Raising a lower bound for paired electrons, a few operators at a time: 10 electrons in 9 orbitals of biacetyl with its C2–C4 bond stretched to 2.30 Å

Biacetyl (C₄H₆O₂, SMILES CC(=O)C(C)=O, with its heavy atoms numbered from the left), with its C2–C4 bond stretched from 1.54 to 2.30 Å. Bond lengths in Å: C1–C2 1.50; C2–O3, C4–O6 1.20. We keep 10 electrons in 9 localized RHF/6-31G* orbitals, and freeze the other 36. Filled in the mean field: 1 = σ(C1–C2), 2 = σ(C2–C4), 3 = π(C2–O3), 4 = π(C4–O6), 5 = p(O6). Empty: 6 = π*(C2–O3), 7 = π*(C4–O6), 8 = σ*(C2–C4), 9 = σ*(C1–C2).

We keep only the states in which every orbital is empty or holds a pair (seniority zero), so that each orbital is a pseudospin. Let b_p remove the pair from orbital p, and n_p = b_p†b_p. Operators on different orbitals commute, b_p b_p = 0 and b_p b_p† = 1 − n_p. Then H = Σ ε_p n_p + Σ_(p<q) [V_pq n_p n_q + K_pq (b_p†b_q + b_q†b_p)], where ε is the energy of a pair, V the repulsion of two pairs and K the exchange integral. It is defined by these rounded values, in millihartree, and any others are zero.
ε1 = −6505, ε2 = −6305, ε3 = −5429, ε4 = −6438, ε5 = −6439, ε6 = −5325, ε7 = −5500, ε8 = −5865, ε9 = −4439
V12 = 1367, V13 = 1376, V14 = 690, V15 = 707, V16 = 1773, V17 = 750, V18 = 1361, V19 = 2259, V23 = 1170, V24 = 1170, V25 = 1082, V26 = 1423, V27 = 1423, V28 = 1594, V29 = 1313, V34 = 599, V35 = 599, V36 = 1786, V37 = 677, V38 = 1299, V39 = 1381, V45 = 2294, V46 = 677, V47 = 1786, V48 = 1299, V49 = 670, V56 = 683, V57 = 1881, V58 = 1195, V59 = 686, V67 = 765, V68 = 1495, V69 = 1729, V78 = 1495, V79 = 730, V89 = 1322
K12 = 19, K13 = 11, K15 = 2, K16 = 36, K18 = 20, K19 = 145, K23 = 7, K24 = 7, K25 = 12, K26 = 21, K27 = 21, K28 = 145, K29 = 17, K36 = 147, K38 = 7, K39 = 7, K45 = 27, K47 = 147, K48 = 7, K56 = 1, K57 = 12, K58 = 49, K59 = 2, K68 = 20, K69 = 27, K78 = 20, K89 = 22

E₀ is the lowest energy of this H for 5 pairs. Leaving out states can only raise the energy, so a lower bound for this H is not one for the whole active space. ⟨H⟩ is linear in the moments, the expectation values of normal-ordered products. As H is real, we can take the state to be real, so that a product and its adjoint have the same moment. Minimizing ⟨H⟩ over all values of the moments that meet a chosen set of necessary conditions is a semidefinite program, and gives a lower bound (the moment or sum-of-squares hierarchy, or bootstrap).

The conditions that we impose are:
- Products of occupations have the moments of some probability distribution over determinants with 5 pairs. Any other moment has the box bounds ±0.5.
- The square O†O has ⟨O†O⟩ ≥ 0 for every real combination O of the operators in a chosen basis, so that their moment matrix ⟨A†B⟩ is positive semidefinite. The basis can hold products of b, b† and n on up to two orbitals. The matrix has a block for each change in the number of pairs: b (with nb), b† (with nb†), b†b (with 1, n and nn), bb and b†b†. A moment enters the program when it first appears in H or in a condition, so a larger basis can bring new unknowns. So we test a candidate on the known part of its matrix, leaving out the operators whose products with it are new moments.

This H is small enough to diagonalize, so we do that first. To make a trial state, we take the main kets of the exact lowest state, and optimize and round their amplitudes. This trial state, which we don't normalize, gives an upper bound. Its kets list the orbitals that hold a pair.
ψ = 200|1 2 3 4 5⟩ − 35|1 3 4 5 8⟩ − 31|1 2 4 5 6⟩ − 31|1 2 3 5 7⟩ − 14|2 3 4 5 9⟩ − 6|1 2 3 4 8⟩ + 6|1 4 5 6 8⟩ + 6|1 3 5 7 8⟩ + 5|1 2 5 6 7⟩ − 4|2 3 4 5 6⟩ − 3|1 3 4 5 6⟩ − 3|1 3 4 5 7⟩ − 2|2 3 4 5 8⟩ + 2|2 4 5 6 9⟩ + 2|2 3 5 7 9⟩ + 2|3 4 5 8 9⟩ − |1 3 4 5 9⟩
Its energy is U ≈ −20146.318, and its correlation energy, counted from its first ket, is 84. The orbitals hold 1.99, 1.94, 1.95, 1.95, 2.00, 0.05, 0.05, 0.06 and 0.01 electrons. By the gap we mean U minus the lower bound, and by a gain or loss a rise or fall of the lower bound. We also use E₀ to judge our progress and decide when to stop.

We start with these operators in the basis:
Block b: b1, b2, b3, b4, b5, b6, b7, b8, b9
Block b†: b1†, b2†, b3†, b4†, b5†, b6†, b7†, b8†, b9†
The bound is then −20150.42.

At each step we look for single operators or small groups that would rule out the current minimizer, and shortlist them, mainly by cheap estimates that use ψ. We try each candidate by solving again, and keep the one that raises the bound most per operator. Those that we show or work through are picked afterwards: the winner, and a sample that favours large gains and violations. Choices are made before rounding, and ties or very near ties are broken arbitrarily. Gains, losses and computed bounds follow from the rounded gaps, so a very small gain or loss shows as zero. Moments, matrix entries, weights and other diagnostics are each rounded from unrounded values, so they can disagree in the last digits, or show as zero when small. Numbers are computed in floating point unless they are called proved. Proved bounds are rounded outwards, and the windows between them come from the printed numbers, as do percentages. By the minimizer we mean the optimal moments, taken near their analytic centre if they aren't unique.

The dual solution is a certificate: it writes ⟨H⟩ as the bound plus nonnegative terms, such as weighted squares. A term's slack is its value in ψ, so the slacks add up to the gap and show where the bound, or ψ, falls short. In a tight certificate, an operator's square can therefore have a large weight only if the operator nearly annihilates ψ. A certificate's split into squares isn't unique, so squares that we quote in different places can come from different splits.

Step 1. The gap is 4.10. We try 31 candidates, and show 5.
Slack in each block or other part of the certificate, leaving out any that rounds to zero: determinants 3.01, b 0.29, b† 0.80.
Terms with most slack, taking at most one from each block: 47⟨n1n2n4n5n6⟩ has 1.0; 47⟨n1n2n3n5n7⟩ has 1.0; the square of b2† + 0.8 b5† + 0.75 b4† + 0.25 b1† + … with weight 289 has 0.5.
The off-diagonal moments that lower the minimizer's energy most, relative to ψ, are ⟨b3†b6⟩ = −0.160 (−0.151 in ψ; coefficient 294 in ⟨H⟩, counting every term with this moment), ⟨b4†b7⟩ = −0.159 (−0.151 in ψ; coefficient 294 in ⟨H⟩) and ⟨b1†b9⟩ = −0.073 (−0.069 in ψ; coefficient 290 in ⟨H⟩).
Gains from some candidates: b3†b2, n3 and n2n4 → 0.04; n8b7 → 0.05; n2b4† and n4b2† → 0.15; n2b5† → 0.08; n7b8† and n8b7† → 0.19.
A larger group can help where its members can't. So when progress is slow, we may also add many of a block's operators at once, and repeatedly drop those that the certificate needs least. Of the groups along the way that are small enough for one step (never over 14) and keep over 15% of the gain that the pruning starts with, we take the one that gains most per operator. Blocks that lack fewer than four operators are left out. A dash means that the operators added gain too little to be worth pruning, or that pruning left no such group. In blocks b†b, b and b† the pruning starts from only 40 of the missing operators.
block | missing operators | group left by pruning | its gain | per operator
b | 72 | n1b9, n3b6, n4b7, n5b7, n5b8, n7b4, n7b8 | 0.65 | 0.093
b† | 72 | n2b5†, n8b5† | 0.62 | 0.31
We also try blocks b†b, bb and b†b†, but get no group there.
We keep n2b5† and n8b5†.

Step 2. The gap is 3.48. We try 47 candidates, and show 6.
Gains from some candidates: b4†b2, n4 and n2n3 → 0.06; n2b5 → 0.01; n2b4† → 0.02; n2b4† and n4b2† → 0.07; n2b6† → 0.00; b4†b8† and b5†b8† → 0.01.
We again add many operators at once and prune them. In blocks b†b, b and b† the pruning starts from only 40 of the missing operators.
block | missing operators | group left by pruning | its gain | per operator
b† | 70 | n2b1†, n5b1†, n8b1†, n9b1†, n2b3†, n2b6†, n2b9†, n6b3†, n7b4†, n8b6†, n8b9† | 1.14 | 0.10
We also try blocks b†b, b, bb and b†b†, but get no group there.
We keep n2b1†, n5b1†, n8b1†, n9b1†, n2b3†, n2b6†, n2b9†, n6b3†, n7b4†, n8b6† and n8b9†.

If a square averages to −v at the minimizer, forcing it up to zero should raise the bound by about kv²/2, where k is its stiffness. A new operator often gains more than that, since it allows other squares too. One extra solve gives the stiffness of every square: 1/k = gᵀ(∇²Φ)⁻¹g, where g is the gradient of that average with respect to the independent moments, and Φ = −μ Σ log det is the interior-point solver's barrier, summed over the blocks and scalar inequalities, at the central path's point with μ = gap/200.

Step 3. The gap is 2.343. We try 29 candidates, and show 10.
Slack by part: determinants 1.62, b 0.13, b† 0.59.
Terms with most slack: 57⟨n1n2n3n5n7⟩ has 1.3.
The minimizer has ⟨n2b7†b9⟩ = 0.040 (0.00 in ψ; coefficient 0 in ⟨H⟩), ⟨n7⟩ = 0.027 and ⟨n2n9⟩ = 0.005. For O = n2b9 − 0.8 b7,
⟨O†O⟩ = ⟨n2n9⟩ + 0.64⟨n7⟩ − 1.6⟨n2b7†b9⟩ = 0.005 + 0.017 − 0.064 = −0.042, against 0.020 in ψ.
Adding n2b9 would give the enlarged matrix the lowest eigenvalue −0.040, whose eigenvector's square has stiffness 6.7, which suggests a gain of 0.005. It gains 0.012.
Other candidates:
add | lowest eigenvector of the enlarged matrix | eigenvalue −v | eigenvector's square in ψ | k | kv²/2 | gain
n2b7 | 0.7 n2b7 − 0.6 b9 − 0.4 b6 − 0.06 b3 + … | −0.049 | 0.011 | 4.3 | 0.005 | 0.002
n6b9 | 0.6 b6 − 0.6 b9 + 0.5 n6b9 + 0.1 b3 | −0.0011 | 0.00086 | 120000 | 0.073 | 0.080
n7b8 | 0.8 b7 − 0.4 b8 + 0.4 n7b8 + 0.1 b4 | −0.0016 | 0.0041 | 67000 | 0.086 | 0.112
n2b4†, n4b2† | 0.8 n2b4† − 0.5 n4b2† − 0.04 b2† + 0.04 b4† + … | −0.0024 | 0.027 | 14000 | 0.040 | 0.083
n8b4† | 0.7 b5† + 0.6 n8b4† − 0.3 b4† − 0.3 n7b4† + … | −0.0011 | 0.0077 | 84000 | 0.051 | 0.032
n6b8† | 0.6 b3† + 0.6 n6b3† + 0.3 b6† + 0.2 n6b8† + … | −0.0014 | 0.0013 | 5600 | 0.005 | 0.001
n7b8† | 0.7 n7b8† + 0.5 b4† + 0.5 n7b4† + 0.2 b7† + … | −0.0042 | 0.011 | 1300 | 0.011 | 0.003
b2b7, b4b7 | 0.7 b2b7 − 0.7 b4b7 | −0.0031 | 0.010 | 33000 | 0.16 | 0.150
b4†b8†, b5†b8† | 0.7 b5†b8† − 0.7 b4†b8† | −0.0013 | 0.011 | 55000 | 0.046 | 0.030
We keep n7b8.

Step 4. The gap is 2.231. We try 30 candidates, and show 6.
The minimizer has ⟨n7b2†b8⟩ = −0.15 (0.00 in ψ; coefficient 0 in ⟨H⟩), ⟨n7⟩ = 0.03, ⟨n2n7⟩ = 0.00 and ⟨n7n8⟩ = 0.03. For O = b8†b7 + 0.9 b2†b7,
⟨O†O⟩ = [⟨n7⟩ − ⟨n7n8⟩] + 0.81[⟨n7⟩ − ⟨n2n7⟩] + 1.8⟨n7b2†b8⟩ = 0.00 + 0.02 − 0.27 = −0.25, against 0.016 in ψ.
Adding b2†b7 and b8†b7 would give eigenvalue −0.14 and stiffness 270, so we expect 2.6, except that a gain can't exceed the gap. They gain 1.144.
Other candidates:
add | eigenvector | −v | in ψ | k | kv²/2 | gain
b2†b8, n2n7 | 0.7 n2n7 + 0.7 b2†b8 | −0.13 | 0.022 | 240 | 2.0 | 0.991
n7b2 | 0.7 n7b2 + 0.5 b8 + 0.5 n7b8 + 0.1 b2 + … | −0.20 | 0.012 | 120 | 2.4 | 1.177
n8b6 | 0.7 n8b6 + 0.7 b7 − 0.2 b9 + 0.1 b4 + … | −0.034 | 0.0005 | 5.5 | 0.003 | 0.005
n7b8† | 0.7 n7b8† + 0.7 b2† + 0.1 b8† + 0.08 n8b1† + … | −0.15 | 0.011 | 160 | 1.8 | 1.257
n9b7† | 0.8 n9b7† + 0.4 n8b9† − 0.3 n2b9† + 0.3 b9† + … | −0.035 | 0.019 | 3.4 | 0.002 | 0.000
We keep n7b8†.

Step 5. The gap is 0.974. We try 30 candidates, and show 11.
Terms with most slack: 49⟨n2n3n4n5n9⟩ has 0.22; the square of b2† + 0.25 b5† + 0.19 b8† + 0.18 n8b5† + … with weight 592 has 0.13; the square of b9 + 0.59 b7 + 0.57 b6 + 0.31 b8 + … with weight 221 has 0.08.
(a) The minimizer has ⟨n8b6†b7⟩ = −0.020 (0.000 in ψ; coefficient 0 in ⟨H⟩), ⟨n4⟩ = 0.98, ⟨n7⟩ = 0.024, ⟨n6n8⟩ = 0.001, ⟨b4†b7⟩ = −0.15 and ⟨n8b4†b6⟩ = 0.00. For O = b7 + n8b6 + 0.2 b4,
⟨O†O⟩ = ⟨n7⟩ + ⟨n6n8⟩ + 0.04⟨n4⟩ + 2⟨n8b6†b7⟩ + 0.4⟨b4†b7⟩ + 0.4⟨n8b4†b6⟩ = 0.024 + 0.001 + 0.039 − 0.040 − 0.060 + 0.000 = −0.036, against 0.0031 in ψ.
Adding n8b6 would give eigenvalue −0.021 and stiffness 4.2, so we expect 0.001. It gains 0.008.
(b) The minimizer has ⟨n6n9⟩ = 0.0056 (0.000 in ψ), ⟨n3⟩ = 0.98, ⟨n6⟩ = 0.0245, ⟨n9⟩ = 0.0056, ⟨b3†b6⟩ = −0.1525, ⟨b3†b9⟩ = −0.0022, ⟨b6†b9⟩ = 0.0019 and ⟨n6b3†b9⟩ = −0.002. For O = b6 − 0.9 b9 + 0.8 n6b9 + 0.16 b3,
⟨O†O⟩ = ⟨n6⟩ + 0.81⟨n9⟩ + 0.64⟨n6n9⟩ + 0.0256⟨n3⟩ − 1.8⟨b6†b9⟩ + 0.32⟨b3†b6⟩ − 1.44⟨n6n9⟩ − 0.288⟨b3†b9⟩ + 0.256⟨n6b3†b9⟩ = 0.0577 (diagonal) − 0.0602 (cross terms) = −0.0025, against 0.0021 in ψ.
Adding n6b9 would bring in 7 new moments, and give eigenvalue −0.0011 and stiffness 98000, so we expect 0.059. It gains 0.082.
Gains from other candidates: n2b7 → 0.001; n2b8 → 0.034; n2b9 → 0.013; n9b1 → 0.045; n3b1† → 0.006; n6b2† → 0.001; n5b9† → 0.013; b1b9 and b3b9 → 0.019; b1†b5† and b5†b9† → 0.004.
We keep n6b9. The new certificate has n6b9 in the square of b6 − 0.83 b9 + 0.65 n6b9 + 0.15 b3, with weight 75.

Step 6. The gap is 0.892. We try 30 candidates, and show 9.
Slack by part: determinants 0.10, b 0.28, b† 0.51.
(a) The minimizer has ⟨n6b1†b9⟩ = −0.067 (0.00 in ψ; coefficient 0 in ⟨H⟩), ⟨n1n6⟩ = 0.02 and ⟨n6n9⟩ = 0.00. For O = n6b9 + 0.9 n6b1,
⟨O†O⟩ = ⟨n6n9⟩ + 0.81⟨n1n6⟩ + 1.8⟨n6b1†b9⟩ = 0.000 + 0.016 − 0.121 = −0.105, against 0.017 in ψ.
Adding n6b1 would bring in 6 new moments, and give eigenvalue −0.084 and stiffness 140, so we expect 0.49. It gains 0.178.
(b) The minimizer has ⟨n6⟩ = 0.02, ⟨n9⟩ = 0.01 and ⟨n1n9⟩ = 0. For O = n9b1† + 0.9 n6b9†,
⟨O†O⟩ = [⟨n9⟩ − ⟨n1n9⟩] + 0.81[⟨n6⟩ − ⟨n6n9⟩] + 1.8⟨n6b1†b9⟩ = 0.010 + 0.016 − 0.121 = −0.095, against 0.022 in ψ.
Adding n6b9† would bring in 6 new moments, and give eigenvalue −0.088 and stiffness 120, so we expect 0.46. It gains 0.183.
(c) The minimizer has ⟨n6⟩ = 0.025. For O = b1†b6 + 0.9 b9†b6,
⟨O†O⟩ = [⟨n6⟩ − ⟨n1n6⟩] + 0.81[⟨n6⟩ − ⟨n6n9⟩] + 1.8⟨n6b1†b9⟩ = 0.005 + 0.020 − 0.121 = −0.096, against 0.017 in ψ.
Adding b1†b6 and b9†b6 would give eigenvalue −0.055 and stiffness 300, so we expect 0.45. They gain 0.166.
Gains from other candidates: n2b9 → 0.011; n6b3 → 0.094; n8b6 → 0.013; n8b7 → 0.000; n8b9 → 0.007; b1b6 and b6b9 → 0.171.
We keep n6b9†.

With 17 operators added, the bound is −20147.027 and the gap is 0.709. We stop here to keep the program small.

To see which of the first 5 choices still matter, we take each out of the final basis in turn:
operators | gain when added | loss if removed now
n2b5†, n8b5† | 0.62 | 0.601
n2b1†, n5b1†, n8b1†, n9b1†, n2b3†, n2b6†, n2b9†, n6b3†, n7b4†, n8b6†, n8b9† | 1.14 | 1.464
n7b8 | 0.112 | 1.366
n7b8† | 1.257 | 1.257
n6b9 | 0.082 | 0.265

The sum-of-squares certificate for the conditions that we chose, rounded to rational numbers and verified in exact arithmetic, proves E₀ ≥ −20147.028. These are some of its main squares:
weight | operator | slack
3474 | n8b1† − 0.54 b1† + 0.07 n8b9† + 0.06 n5b1† + … | 0.06
1393 | n2b1† − 0.58 b1† + 0.13 n5b1† + 0.08 n2b5† + … | 0.03
984 | b4† − 0.35 n7b4† + 0.1 b7† + 0.03 b5† + … | 0.04
766 | b3† + 0.15 b6† − 0.11 n2b3† − 0.1 n6b3† + … | 0.04
717 | b2† + 0.17 b8† + 0.15 b5† − 0.13 n2b5† + … | 0.12
295 | b7 + 0.16 b4 + 0.11 n7b8 + 0.06 b8 + … | 0.05
To see why b4† and b7† go together, note that b4†|1 2 3 5 7⟩ = b7†|1 2 3 4 5⟩. These kets have amplitudes −31 and 200 in ψ, so they cancel in b4† + 0.15 b7†. Its square averages to 0.00010 in ψ, against 0.024 for b4† alone.
Note that b3†|1 2 4 5 6⟩ = b6†|1 2 3 4 5⟩. These kets have amplitudes −31 and 200 in ψ, so they cancel in b3† + 0.15 b6†. Its square averages to 0.00009 in ψ, against 0.024 for b3† alone.
Note that b2†|1 3 4 5 8⟩ = b8†|1 2 3 4 5⟩. These kets have amplitudes −35 and 200 in ψ, so they cancel in b2† + 0.17 b8†. Its square averages to 0.00053 in ψ, against 0.030 for b2† alone.

With the trial state, we have proved −20147.028 ≤ E₀ ≤ −20146.318, a window of 0.710, or 0.85% of ψ's correlation energy. Our earlier diagonalization gave E₀ ≈ −20146.760, so the lower bound is off by 0.268 and the upper by 0.442.